Free energy of the Blume–Capel model on the ruby lattice with two types of bond

The infinite ruby lattice has sites A to F in each cell (x,y). With a bare letter meaning cell 0, the bonds of type 1 are the translates of A–B, A–C, A–D(−1,0), A–E(0,−1), B–C, B–D, B–F(0,−1), C–E and C–F(−1,0); those of type 2 are the translates of D–E, D–F and E–F. Each site has a spin σ = +1, 0 or −1. The Boltzmann weight has a factor (5/6)^(σᵢσⱼ) for each bond of type 1, (3/2)^(σᵢσⱼ) for each bond of type 2 and 8^(σᵢ²) for each site. Z sums these weights on a box of N sites with free boundaries. Bound p = lim (ln Z)/N, which is −βf per site.

Bounds are rounded outwards (lower ones down, upper ones up). Gaps and percentages come from the printed numbers.

Give the states +, 0, − independent probabilities (8/17, 1/17, 8/17) on every site. By Gibbs–Bogoliubov, p is at least any state's entropy plus its mean log weight, here 0.8761 + (16/17) ln 8, so p ≥ 2.8332.

Order the sites by y, then x, then letter, and write the weight as a product of one factor W per site, which depends on that site and on a few earlier ones, its shield. Summing over the last site turns its W into a number R(shield), and so on backwards, so each site multiplies Z by between min R and max R. Moving a positive factor from some sites in one W to their translates in another leaves p unchanged, and can make R more even. Each site is numbered 0, and its shield 1, 2, … is the first k of its list, but always includes those before the semicolon, with which it interacts.
A: D(−1,0), E(0,−1); F(−1,0), F(0,−1), E(1,−1), F(1,−1)
B: A, F(0,−1); F(−1,0), E(1,−1), F(1,−1), E(2,−1)
C: B, A, F(−1,0); E(1,−1), F(1,−1), E(2,−1)
D: B; C, E(1,−1), F(1,−1), F(−1,0), E(2,−1)
E: D, C; F(1,−1), E(1,−1), F(−1,0), E(−1,0)
F: E, D; F(1,−1), E(1,−1), E(2,−1), F(−1,0)
Shield states are listed up to reversing all spins.

With nothing moved, only the sites that interact with site 0 matter.
A: W = (5/6)^(σ₀σ₁ + σ₀σ₂) · 8^(σ₀²), so R(++) = 50/9 + 1 + 288/25 = 4067/225, R(+0) = R(0+) = 20/3 + 1 + 48/5 = 259/15, R(+−) = R(00) = 2×8 + 1 = 17.
B: W = (5/6)^(σ₀σ₁ + σ₀σ₂) · 8^(σ₀²), so R(++) = 50/9 + 1 + 288/25 = 4067/225, R(+0) = R(0+) = 20/3 + 1 + 48/5 = 259/15, R(+−) = R(00) = 2×8 + 1 = 17.
C: W = (5/6)^(σ₀σ₁ + σ₀σ₂ + σ₀σ₃) · 8^(σ₀²), so R(+++) = 4.63 + 1 + 13.82 = 19.45, R(++0) = R(+0+) = R(0++) = 5.56 + 1 + 11.52 = 18.08, R(+0−) = R(+−0) = R(0+−) = R(000) = 2×8.00 + 1 = 17.00, and otherwise R = 17.27.
D: W = (5/6)^(σ₀σ₁) · 8^(σ₀²), so R(+) = 20/3 + 1 + 48/5 = 259/15, R(0) = 2×8 + 1 = 17.
E: W = (5/6)^(σ₀σ₂) · (3/2)^(σ₀σ₁) · 8^(σ₀²), so R(++) = 10 + 1 + 32/5 = 87/5, R(+0) = 12 + 1 + 16/3 = 55/3, R(+−) = 72/5 + 1 + 40/9 = 893/45, R(0+) = 20/3 + 1 + 48/5 = 259/15, R(00) = 2×8 + 1 = 17.
F: W = (3/2)^(σ₀σ₁ + σ₀σ₂) · 8^(σ₀²), so R(++) = 18 + 1 + 32/9 = 203/9, R(+0) = R(0+) = 12 + 1 + 16/3 = 55/3, R(+−) = R(00) = 2×8 + 1 = 17.
Hence, rounding outwards, 17 × 17 × 17.00 × 17 × 17 × 17 ≤ e^(6p) ≤ 4067/225 × 4067/225 × 19.46 × 259/15 × 893/45 × 203/9, and 2.833 ≤ p ≤ 2.952.

At k = 1, move factors from 1 of E to 0 of D; 2 of F to 0 of D; 1 of F to 0 of E; 1,2 of C to 0,1 of B and 1,2 of F to 0,1 of E.
A: W = (5/6)^(σ₀σ₁ + σ₀σ₂) · 8^(σ₀²), so R(++) = 50/9 + 1 + 288/25 = 4067/225, R(+0) = R(0+) = 20/3 + 1 + 48/5 = 259/15, R(+−) = R(00) = 2×8 + 1 = 17.
B: W = (5/6)^(σ₀σ₁ + σ₀σ₂) · 8^(σ₀²) · (16/15)^(σ₀σ₁), so R(++) = 160/27 + 1 + 54/5 = 2393/135, R(+0) = 64/9 + 1 + 9 = 154/9, R(+−) = 128/15 + 1 + 15/2 = 511/30, R(0+) = 20/3 + 1 + 48/5 = 259/15, R(00) = 2×8 + 1 = 17.
C: W = (5/6)^(σ₀σ₁ + σ₀σ₂ + σ₀σ₃) · 8^(σ₀²) · (15/16)^(σ₁σ₂), so R(+++) = 8207/450, R(++0) = 4067/240, R(++−) = 25/4 + 15/16 + 9 = 259/16, R(+0+) = R(0++) = 4067/225, R(+00) = R(0+0) = R(00+) = 259/15, R(+0−) = R(0+−) = R(000) = 17, R(+−+) = R(+−−) = 64/9 + 16/15 + 256/25 = 4144/225, R(+−0) = 272/15.
D: W = (5/6)^(σ₀σ₁) · 8^(σ₀²) · (12/11)^(σ₀²) · (14/13)^(σ₀²), so R(+) = 7.83 + 1 + 11.28 = 20.11, R(0) = 2×9.40 + 1 = 19.80.
E: W = (5/6)^(σ₀σ₂) · (3/2)^(σ₀σ₁) · 8^(σ₀²) · (11/12)^(σ₁²) · (14/13)^(σ₀²) · (8/7)^(σ₀σ₁), so R(++) = 11.28 + 0.92 + 5.53 = 17.73, R(+0) = 13.538 + 0.917 + 4.607 ≈ 19.06, R(+−) = 16.246 + 0.917 + 3.839 ≈ 21.00, R(0+) = 7.18 + 1 + 10.34 = 18.52, R(00) = 2×8.615 + 1 = 18.23.
F: W = (3/2)^(σ₀σ₁ + σ₀σ₂) · 8^(σ₀²) · (13/14)^(σ₁² + σ₂²) · (7/8)^(σ₁σ₂), so R(++) = 1521/112 + 169/224 + 169/63 = 4901/288, R(+0) = R(0+) = 78/7 + 13/14 + 104/21 = 715/42, R(+−) = 2×2704/343 + 338/343 = 5746/343, R(00) = 2×8 + 1 = 17.
Hence, rounding outwards, 17 × 17 × 259/16 × 19.79 × 17.72 × 5746/343 ≤ e^(6p) ≤ 4067/225 × 2393/135 × 4144/225 × 20.12 × 21.01 × 715/42, and 2.854 ≤ p ≤ 2.928.

Next, arbitrary moved factors are optimized for each side separately, the lower one by a local search. The upper bound is then the Markov entropy decomposition, which replaces the entropy per site by that of a site given its shield. Gaps are relative to Δ = p − 2.4849, the gain over uniformly random states, which is 0.412 at the midpoint of the best bounds.
k | shield states | p ≥ | p ≤ | gap/Δ | time
1 | 36 | 2.870 | 2.924 | 13% | 0.2 s
2 | 39 | 2.883 | 2.911 | 6.8% | 0.2 s
3 | 84 | 2.892 | 2.903 | 2.7% | 0.3 s
4 | 246 | 2.89698 | 2.89752 | 0.13% | 0.4 s
5 | 732 | 2.897203 | 2.897304 | 0.025% | 1 s
6 | 2,190 | 2.897233 | 2.897275 | 0.010% | 15 s

The Bethe approximation, 2.8911, lies 1.5% of Δ below the best lower bound. At k = 4, the upper bound is 2.952 with nothing moved, 2.9457 with one-site factors, 2.89756 with pairs and 2.89752 with triples, as with all factors.

The local distribution that attains the k = 6 upper bound has, uncertified, ⟨σᵢσⱼ⟩ = −0.143 on type 1, ⟨σᵢσⱼ⟩ = 0.447 on type 2 and ⟨σᵢ²⟩ = 0.948, against 0, 0 and 0.941 in the product state. With the weight 8^(σᵢ²) changed to w^(σᵢ²), w = 400/51 gives p ≤ 2.878504 and w = 204/25 gives p ≤ 2.916064. As p is convex in ln w, with slope ⟨σᵢ²⟩, chords to p ≥ 2.897233 prove 0.9457 ≤ ⟨σᵢ²⟩ ≤ 0.9510, averaged over sites.